Temple–Kato bounds from the top down for a hindered plane rotor

(a) A plane rotor has H = −d²/dθ² + V with V = cos θ + (1/10) cos 3θ, on 2π-periodic functions and in units of its rotational constant. E₀ < E₁ < … are its levels among states odd in θ. Starting from a crude lower bound on E₂, enclose E₁ and then E₀.
(b) As in (a), with V = 2 cos θ + (1/10) cos 3θ.

Bounds are rounded outwards (lower ones down, upper ones up), and energy variances are rounded up. Gaps and percentages come from the rounded numbers as printed.

(a) Writing ψ = f(θ) sin θ turns H into −∇² + V on f, where ∇²f = f″ + 2f′ cot θ, with weight sin²θ, and V gains the constant 1. With c = cos θ ∈ [−1, 1] and the constant 1 included, V = 2c³/5 + 7c/10 + 1.

Without V, level n is n(n + 2). Since
  V + 1/8 = 2c³/5 + 7c/10 + 9/8 = (c + 1)[(2/5)(c − 1/2)² + 1] + 1/40 ≥ 0
min–max gives E₂ ≥ 8 − 1/8 = 63/8.

Write η for a state's mean energy and σ² for its variance. For χ = 1/8 + c − c²/5, (H − 4)χ = −2c⁵/25 + 2c⁴/5 − 9c³/100 − 3c²/10 + 7c/80 + 1/40. Averaging over the normalized measure, ⟨cⁿ⁺²⟩/⟨cⁿ⟩ = (n + 1)/(n + 4) and odd moments vanish, so ⟨c²⟩ = 1/4, ⟨c⁴⟩ = 1/8, ⟨c⁶⟩ = 5/64, ⟨c⁸⟩ = 7/128 and ⟨c¹⁰⟩ = 21/512. Then
  ‖χ‖² = ⟨c⁴/25 − 2c³/5 + 19c²/20 + c/4 + 1/64⟩ = 1/200 + 19/80 + 1/64 = 413/1600
  (χ, (H − 4)χ) = ⟨2c⁷/125 − 4c⁶/25 + 51c⁵/125 + c⁴/50 − 263c³/800 + 9c²/200 + 23c/640 + 1/320⟩ = −1/80 + 1/400 + 9/800 + 1/320 = 7/1600
  ‖(H − 4)χ‖² = ⟨4c¹⁰/625 − 8c⁹/125 + 109c⁸/625 − 3c⁷/125 − 2459c⁶/10000 + 3c⁵/25 + 377c⁴/4000 − 57c³/1000 − 47c²/6400 + 7c/1600 + 1/1600⟩ = 21/80000 + 763/80000 − 2459/128000 + 377/32000 − 47/25600 + 1/1600 = 371/320000
so η₁ = 4 + (7/1600)/(413/1600) = 237/59 and σ₁² = (371/320000)/(413/1600) − (1/59)² < 0.00421. As (H − E₁)(H − 63/8) ≥ 0, E₁ ≥ 237/59 − 0.00421/(63/8 − 237/59) > 4.01585.

Now E₁ ≥ 4 serves in Temple's inequality for the lowest level. For f = 1 − c/3, (H − 1)f = −2c⁴/15 + 2c³/5 − 7c²/30 − 3c/10. With the same moments,
  ‖f‖² = ⟨c²/9 − 2c/3 + 1⟩ = 1/36 + 1 = 37/36
  (f, (H − 1)f) = ⟨2c⁵/45 − 4c⁴/15 + 43c³/90 − 2c²/15 − 3c/10⟩ = −1/30 − 1/30 = −1/15
  ‖(H − 1)f‖² = ⟨4c⁸/225 − 8c⁷/75 + 2c⁶/9 − 8c⁵/75 − 167c⁴/900 + 7c³/50 + 9c²/100⟩ = 7/7200 + 5/288 − 167/7200 + 9/400 = 127/7200
so η = 1 + (−1/15)/(37/36) = 173/185 and σ² = (127/7200)/(37/36) − (12/185)² < 0.013. Thus E₀ ≥ 173/185 − 0.013/(4 − 173/185) > 0.93089.

Since E₀ ≤ 173/185, also (H − 173/185)(H − E₁) ≥ 0, and χ gives Kato's E₁ ≤ 237/59 + 0.00421/(237/59 − 173/185) < 4.01832.

So 0.93089 ≤ E₀ ≤ 0.93514, a gap of 0.21% of the height above the bottom of the well (2.03). Numerically (uncertified) E₀ ≈ 0.933097. On the same scale the lower bound misses it by 0.11%, and the upper by 0.10%. The interval 4.01585 ≤ E₁ ≤ 4.01832, around the numerical 4.016677, is 0.080% of the numerical spacing.

(b) With c = cos θ ∈ [−1, 1] and the constant 1 included, V = 2c³/5 + 17c/10 + 1.

Without V, level n is n(n + 2). Since
  V + 9/8 = 2c³/5 + 17c/10 + 17/8 = (c + 1)[(2/5)(c − 1/2)² + 2] + 1/40 ≥ 0
min–max gives E₂ ≥ 8 − 9/8 = 55/8.

For χ = 1/4 + c − 2c²/5, (H − 4)χ = −4c⁵/25 + 2c⁴/5 − 29c³/50 − 3c²/10 + 17c/40 + 1/20. Averaging over the normalized measure, ⟨cⁿ⁺²⟩/⟨cⁿ⟩ = (n + 1)/(n + 4) and odd moments vanish, so ⟨c²⟩ = 1/4, ⟨c⁴⟩ = 1/8, ⟨c⁶⟩ = 5/64, ⟨c⁸⟩ = 7/128 and ⟨c¹⁰⟩ = 21/512. Then
  ‖χ‖² = ⟨4c⁴/25 − 4c³/5 + 4c²/5 + c/2 + 1/16⟩ = 1/50 + 1/5 + 1/16 = 113/400
  (χ, (H − 4)χ) = ⟨8c⁷/125 − 8c⁶/25 + 74c⁵/125 − 9c⁴/25 − 123c³/200 + 33c²/100 + 5c/32 + 1/80⟩ = −1/40 − 9/200 + 33/400 + 1/80 = 1/40
  ‖(H − 4)χ‖² = ⟨16c¹⁰/625 − 16c⁹/125 + 216c⁸/625 − 46c⁷/125 − 99c⁶/2500 + 84c⁵/125 − 363c⁴/1000 − 313c³/1000 + 241c²/1600 + 17c/400 + 1/400⟩ = 21/20000 + 189/10000 − 99/32000 − 363/8000 + 241/6400 + 1/400 = 931/80000
so η₁ = 4 + (1/40)/(113/400) = 462/113 and σ₁² = (931/80000)/(113/400) − (10/113)² < 0.0334. As (H − E₁)(H − 55/8) ≥ 0, E₁ ≥ 462/113 − 0.0334/(55/8 − 462/113) > 4.0765.

Now E₁ ≥ 4 serves in Temple's inequality for the lowest level. For f = 1 − 2c/3 + c²/6, (H − 1)f = c⁵/15 − 4c⁴/15 + 41c³/60 + c²/5 − 3c/10 − 1/3. With the same moments,
  ‖f‖² = ⟨c⁴/36 − 2c³/9 + 7c²/9 − 4c/3 + 1⟩ = 1/288 + 7/36 + 1 = 115/96
  (f, (H − 1)f) = ⟨c⁷/90 − 4c⁶/45 + 43c⁵/120 − 31c⁴/45 + c³/2 + 31c²/90 − 7c/90 − 1/3⟩ = −1/144 − 31/360 + 31/360 − 1/3 = −49/144
  ‖(H − 1)f‖² = ⟨c¹⁰/225 − 8c⁹/225 + 73c⁸/450 − 76c⁷/225 + 1153c⁶/3600 + 7c⁵/18 − 173c⁴/900 − 259c³/450 − 13c²/300 + c/5 + 1/9⟩ = 7/38400 + 511/57600 + 1153/46080 − 173/7200 − 13/1200 + 1/9 = 8473/76800
so η = 1 + (−49/144)/(115/96) = 247/345 and σ² = (8473/76800)/(115/96) − (98/345)² < 0.0115. Thus E₀ ≥ 247/345 − 0.0115/(4 − 247/345) > 0.7124.

Since E₀ ≤ 247/345, also (H − 247/345)(H − E₁) ≥ 0, and χ gives Kato's E₁ ≤ 462/113 + 0.0334/(462/113 − 247/345) < 4.0984.

So 0.7124 ≤ E₀ ≤ 0.7160, a gap of 0.13% of the height above the bottom of the well (2.81). Numerically (uncertified) E₀ ≈ 0.71434. On the same scale the lower bound misses it by 0.069%, and the upper by 0.059%. The interval 4.0765 ≤ E₁ ≤ 4.0984, around the numerical 4.08575, is 0.65% of the numerical spacing.